Order of two Bloch levels at Γ in a rectangular lattice with plane group p2gg

A particle in the infinite continuum has H = −∇² + V, with

V = −2 C₁ + 1.5 C₂ − 0.8 C₃
C₁ = cos x cos y
C₂ = sin 2x sin y
C₃ = cos 2y

The coordinates are the phases bᵢ·r of the cell's reciprocal basis, so ∇² = ∂x² + 1.5∂y², with energies in units of ħ²b₁²/2m. Reciprocal vectors G = (h, j) have integer entries, and |G|² = h² + 1.5j².

At Bloch vector k = (0, 0), sector A is even under (x, y) → (−x + π, y + π), and odd under (−x, −y). Sector B is odd under (−x + π, y + π) and (x + π, −y + π). Bound their lowest levels, E_A and E_B, and Δ = E_B − E_A.

Bounds are rounded outwards (lower ones down, upper ones up). Percentages and bounds on Δ come from the printed numbers.

Term by term V ≥ −(2×1 + 1.5×1 + 0.8×1) = −4.3, and subdividing the cell proves V ≥ v = −2.81.

Sector A has symmetrized waves of kinetic energy 1, 2.5, 5.5, …, of which ten are needed.

function | kinetic energy t | mean square
f₁ = sin x | 1 | 1/2
f₂ = cos x sin y | 2.5 | 1/4
f₃ = sin 2x cos y | 5.5 | 1/4
f₄ = sin 2y | 6 | 1/2
f₅ = sin x cos 2y | 7 | 1/4
f₆ = sin 3x | 9 | 1/2
f₇ = cos 2x sin 2y | 10 | 1/4
f₈ = cos 3x sin y | 10.5 | 1/4
f₉ = cos x sin 3y | 14.5 | 1/4
f₁₀ = sin 3x cos 2y | 15 | 1/4

C₁f₁ = (1/2) f₃
C₂f₁ = (1/2) f₂ − (1/2) f₈
C₃f₁ = f₅
Vf₁ = 0.75 f₂ − f₃ − 0.8 f₅ − 0.75 f₈
C₁f₂ = (1/4) f₄ + (1/4) f₇
C₂f₂ = (1/4) f₁ − (1/4) f₅ + (1/4) f₆ − (1/4) f₁₀
C₃f₂ = −(1/2) f₂ + (1/2) f₉
Vf₂ = 0.375 f₁ + 0.4 f₂ − 0.5 f₄ − 0.375 f₅ + 0.375 f₆ − 0.5 f₇ − 0.4 f₉ − 0.375 f₁₀

So f₁ has energy θ = 1, and squared couplings (after normalization) w₂ = 0.75²/2 = 0.28125, w₃ = 1²/2 = 0.5, w₅ = 0.8²/2 = 0.32 and w₈ = 0.75²/2 = 0.28125. Orthogonal to f₁ and f₂, H ≥ t + v ≥ 5.5 − 2.81 = 2.69. So E = 0.53 is a lower bound if the Schur complement of H − E on f₁ and f₂ is nonnegative. Each other function lowers that by at most the product of its couplings over t + v − E, which leaves 1/2 × [[a, b], [b, c]], with
a = 0.47 − 0.5/2.16 − 0.32/3.66 − 0.28125/7.16 ≥ 0.111
c = 1.185 − 0.25/2.66 − 0.0703125/3.66 − 0.140625/5.66 − 0.125/6.66 − 0.08/11.16 − 0.0703125/11.66 ≥ 1.014
|b| = |0.375 − 0.15/3.66| ≤ 0.335
As a > 0 and ac ≥ b², E_A ≥ 0.53. From above, f₁ + u f₂ has energy (1 + 0.75 u + 1.45 u²)/(1 + 0.5 u²), and u = −0.37 gives E_A ≤ 0.87.

Sector B starts at t = 1, 1.5, 2.5, …, of which eight are needed.

function | t | mean square
g₁ = cos x | 1 | 1/2
g₂ = cos y | 1.5 | 1/2
g₃ = sin x sin y | 2.5 | 1/4
g₄ = cos 2x cos y | 5.5 | 1/4
g₅ = cos x cos 2y | 7 | 1/4
g₆ = sin 2x sin 2y | 10 | 1/4
g₇ = sin 3x sin y | 10.5 | 1/4
g₈ = cos 3y | 13.5 | 1/2

C₁g₁ = (1/2) g₂ + (1/2) g₄
C₂g₁ = (1/2) g₃ + (1/2) g₇
C₃g₁ = g₅
Vg₁ = −g₂ + 0.75 g₃ − g₄ − 0.8 g₅ + 0.75 g₇
C₁g₂ = (1/2) g₁ + (1/2) g₅
C₂g₂ = (1/2) g₆
C₃g₂ = (1/2) g₂ + (1/2) g₈
Vg₂ = −g₁ − 0.4 g₂ − g₅ + 0.75 g₆ − 0.4 g₈

Here θ = 1, and w₂ = 1² = 1, w₃ = 0.75²/2 = 0.28125, w₄ = 1²/2 = 0.5, w₅ = 0.8²/2 = 0.32 and w₇ = 0.75²/2 = 0.28125. Keeping g₁ and g₂, with E = −0.7 below 2.5 − 2.81:
a = 1.7 − 0.28125/0.39 − 0.5/3.39 − 0.32/4.89 − 0.28125/8.39 ≥ 0.732
c = 1.8 − 0.5/4.89 − 0.28125/7.89 − 0.16/11.39 ≥ 1.648
|b| = |−1 − 0.4/4.89| ≤ 1.082
As a > 0 and ac ≥ b², E_B ≥ −0.7. From above, g₁ + u g₂ has energy (1 − 2 u + 1.1 u²)/(1 + u²), and u = 0.95 gives E_B ≤ 0.05.

So far −1.57 ≤ Δ ≤ −0.48, which already puts B lower. Now let P project on a sector's n functions of least kinetic energy, listed above or not. Ritz's upper bound ignores the rest. Schur's lower bound keeps the couplings to them, but lowers V to −2.81 among them. Aronszajn's lowers W = V + 2.81 ≥ 0 to WP(PWP)⁻¹PW, and also bounds the second level, which Temple's inequality needs.

sector | n | Ritz (upper) | Schur | Aronszajn | Temple | (upper − best lower)/splitting | time
A | 1 | 1.00 | −0.54 | −0.42 | no bound | 164% | 3 ms
A | 3 | 0.76 | 0.59 | 0.61 | 0.32 | 17% | 3 ms
A | 7 | 0.688 | 0.653 | 0.654 | 0.559 | 3.9% | 3 ms
A | 17 | 0.663371 | 0.663341 | 0.663341 | 0.663001 | 0.0035% | 4 ms
A | 38 | 0.66334453 | 0.66334452 | 0.66334452 | 0.66334448 | 1.2×10⁻⁶% | 6 ms
B | 1 | 1.00 | −1.74 | −1.38 | no bound | 274% | 3 ms
B | 3 | 0.00 | −0.31 | −0.26 | −0.82 | 30% | 3 ms
B | 7 | −0.182 | −0.212 | −0.211 | −0.322 | 3.3% | 4 ms
B | 17 | −0.204555 | −0.204627 | −0.204625 | −0.205495 | 0.0081% | 4 ms
B | 38 | −0.20461962 | −0.20461964 | −0.20461964 | −0.20461974 | 2.3×10⁻⁶% | 6 ms

Hence −0.86796417 ≤ Δ ≤ −0.86796414, and B is lower. Among all the levels at this k (uncertified), E_A is band 3 and E_B is band 2.

First-order perturbation theory gives Δ = 0, missing the splitting. Second order gives 1 − 0.28125/1.5 − 0.5/4.5 − 0.32/6 − 0.28125/9.5 ≈ 0.618 for A, which is provably too low, by about 5.2% of |Δ|. For B it gives 1 − 1/0.5 − 0.28125/1.5 − 0.5/4.5 − 0.32/6 − 0.28125/9.5 ≈ −1.382, which is provably too low, by about 136% of |Δ|.

Against E_B ≈ −0.20462, at n = 7 the Ritz value, −0.18226, is 0.02236 too high and the Schur bound, −0.21164, is 0.00702 too low. The omitted part of the state has mean kinetic energy 12 and mean potential 0.04 (uncertified), where the bound assumes −2.81. Giving every omitted function the least of their kinetic energies, 10.5, makes the Schur bound −0.21780, which multiplies its error by 1.9. Using the floor −4.3 instead makes the Schur bound −0.21739, which multiplies its error by 1.8.